Sharing out the kinetic energy in He₂H₃⁶⁺ as a piece of the body-centred cubic lattice

Nuclei 1–5, of charges 2, 1, 1, 2, 1, are fixed at (0,0,0), (1,1,1), (2,2,0), (2,2,2) and (3,3,3), in units of 0.5/√3. An electron in ℝ³, at distances r₁, …, r₅ from them, has H = −½Δ − 2/r₁ − 1/r₂ − 1/r₃ − 2/r₄ − 1/r₅ in atomic units. How well do fragments of fewer than 5 nuclei bound its ground energy E from below?

Bounds are rounded outwards (lower ones down, upper ones up). Gaps, and the percentages of them closed, come from the printed bounds.

The point group is Cs, and no two sites are equivalent. The distances are
site | to 1 | to 2 | to 3 | to 4 | to 5
1 | 0 | 0.5 | 0.816 | 1 | 1.5
2 | 0.5 | 0 | 0.5 | 0.5 | 1
3 | 0.816 | 0.5 | 0 | 0.577 | 0.957
4 | 1 | 0.5 | 0.577 | 0 | 0.5
5 | 1.5 | 1 | 0.957 | 0.5 | 0

If H is an average of Hamiltonians with charges on fewer sites, E is at least the average of their ground energies, since H's ground state is a trial state for each of these fragments. Single atoms do best with charge 7 each and the weights 2/7, 1/7, 1/7, 2/7 and 1/7, which gives E ≥ −24.5. For more sites, a search with linear programs picks weights, and charges in steps of 0.5. Beyond pairs it skips some sets of sites, favouring the most spread out. Pairs are certified in spheroidal coordinates, larger fragments by Birman–Schwinger.

With nearest-neighbour pairs:
−½Δ − 5/r₁ − 1.5/r₂ (sites 0.5 apart) ≥ −15.55, weight 1/5
−½Δ − 5/r₁ − 2/r₂ ≥ −16.62, weight 1/5
−½Δ − 1.5/r₂ − 5/r₃ (sites 0.5 apart) ≥ −15.55, weight 1/5
−½Δ − 5/r₄ − 2.5/r₅ (sites 0.5 apart) ≥ −17.74, weight 2/5
The charges add up: (1/5)(5) + (1/5)(5) = 2 on {1}; (1/5)(1.5) + (1/5)(2) + (1/5)(1.5) = 1 on {2}; (1/5)(5) = 1 on {3}; (2/5)(5) = 2 on {4}; (2/5)(2.5) = 1 on {5}. So E ≥ −(1/5)(15.55) − (1/5)(16.62) − (1/5)(15.55) − (2/5)(17.74) ≥ −16.64.

With all pairs:
−½Δ − 3.5/r₁ − 3.5/r₄ (sites 1 apart) ≥ −10.38, weight 4/7
−½Δ − 3/r₂ − 3/r₃ (sites 0.5 apart) ≥ −11.25, weight 1/7
−½Δ − 4/r₂ − 3.5/r₅ (sites 1 apart) ≥ −11.81, weight 1/7
−½Δ − 4/r₃ − 3.5/r₅ (sites 0.957 apart) ≥ −12.02, weight 1/7
The charges add up: (4/7)(3.5) = 2 on {1}; (1/7)(3) + (1/7)(4) = 1 on {2}; (1/7)(3) + (1/7)(4) = 1 on {3}; (4/7)(3.5) = 2 on {4}; (1/7)(3.5) + (1/7)(3.5) = 1 on {5}. So E ≥ −(4/7)(10.38) − (1/7)(11.25) − (1/7)(11.81) − (1/7)(12.02) ≥ −10.95.

With triples:
−½Δ − 2/r₁ − 1.5/r₂ − 2.5/r₄ (sites 0.5, 1, 0.5 apart) ≥ −8.71, weight 1/6
−½Δ − 3/r₁ − 1.5/r₃ − 3/r₄ (sites 0.816, 1, 0.577 apart) ≥ −10.81, weight 7/18
−½Δ − 3/r₁ − 2.5/r₄ − 1.5/r₅ (sites 1, 1.5, 0.5 apart) ≥ −9.04, weight 1/6
−½Δ − 2.5/r₂ − 1.5/r₃ − 2.5/r₅ (sites 0.5, 1, 0.957 apart) ≥ −8.83, weight 1/6
−½Δ − 3/r₂ − 1.5/r₃ − 3/r₅ ≥ −10.85, weight 1/9
The charges add up: (1/6)(2) + (7/18)(3) + (1/6)(3) = 2 on {1}; (1/6)(1.5) + (1/6)(2.5) + (1/9)(3) = 1 on {2}; (7/18)(1.5) + (1/6)(1.5) + (1/9)(1.5) = 1 on {3}; (1/6)(2.5) + (7/18)(3) + (1/6)(2.5) = 2 on {4}; (1/6)(1.5) + (1/6)(2.5) + (1/9)(3) = 1 on {5}. So E ≥ −(1/6)(8.71) − (7/18)(10.81) − (1/6)(9.04) − (1/6)(8.83) − (1/9)(10.85) ≥ −9.84.

With quadruples:
−½Δ − 2/r₁ − 1.5/r₂ − 2/r₄ − 1/r₅ (sites 0.5, 1, 1.5, 0.5, 1, 0.5 apart) ≥ −8.81, weight 2/9
−½Δ − 2/r₁ − 2/r₂ − 2/r₄ − 1.5/r₅ ≥ −10.72, weight 2/9
−½Δ − 2.5/r₁ − 1.5/r₃ − 2.5/r₄ − 0.5/r₅ (sites 0.816, 1, 1.5, 0.577, 0.957, 0.5 apart) ≥ −9.45, weight 1/9
−½Δ − 2.5/r₁ − 2/r₃ − 2/r₄ − 1/r₅ ≥ −10.00, weight 1/3
−½Δ − 2/r₂ − 1.5/r₃ − 1.5/r₄ − 0.5/r₅ (sites 0.5, 0.5, 1, 0.577, 0.957, 0.5 apart) ≥ −8.20, weight 1/9
The charges add up: (2/9)(2) + (2/9)(2) + (1/9)(2.5) + (1/3)(2.5) = 2 on {1}; (2/9)(1.5) + (2/9)(2) + (1/9)(2) = 1 on {2}; (1/9)(1.5) + (1/3)(2) + (1/9)(1.5) = 1 on {3}; (2/9)(2) + (2/9)(2) + (1/9)(2.5) + (1/3)(2) + (1/9)(1.5) = 2 on {4}; (2/9)(1) + (2/9)(1.5) + (1/9)(0.5) + (1/3)(1) + (1/9)(0.5) = 1 on {5}. So E ≥ −(2/9)(8.81) − (2/9)(10.72) − (1/9)(9.45) − (1/3)(10.00) − (1/9)(8.20) ≥ −9.64.

All 5 nuclei together, with 10 Sturmian shells each, give −9.409 ≤ E ≤ −9.396 in 1.7 s. Gaps are measured from −9.396.
fragments | site sets tried | lower | gap/(−E) | previous gap closed | added time
atoms | 5 | −24.5 | 161% | – | –
nearest-neighbour pairs | 4 | −16.64 | 77% | 52% | 0.6 s
all pairs | 10 | −10.95 | 17% | 79% | 0.5 s
triples | 7 | −9.84 | 4.7% | 71% | 13 s
quadruples | 4 | −9.64 | 2.6% | 45% | 24 s

By weight, the chosen pairs are 0.922 apart, against 0.785 over all 10 pairs. Searching again without one pair takes −10.95 to −12.27 for {1,4}, −11.22 for {2,5}, −10.95 for {3,5} and −10.95 for {2,3}. The pair bound lets each fragment choose its own state, with these uncertified moments:
state | ⟨−½Δ⟩ | ⟨1/r⟩ at 1 | ⟨1/r⟩ at 2 | ⟨1/r⟩ at 3 | ⟨1/r⟩ at 4 | ⟨1/r⟩ at 5
{1,4}, charges 3.5, 3.5 | 5.50 | 2.27 | – | – | 2.27 | –
{2,3}, charges 3, 3 | 6.63 | – | 2.98 | 2.98 | – | –
{2,5}, charges 4, 3.5 | 7.13 | – | 3.46 | – | – | 1.46
{3,5}, charges 4, 3.5 | 7.09 | – | – | 3.41 | – | 1.56
all 5 | 3.7 | 1.52 | 2.29 | 1.89 | 2.30 | 1.32
On average they pay 6.12 of kinetic energy for 17.1 of attraction, where the real state pays 3.7 for 13.1.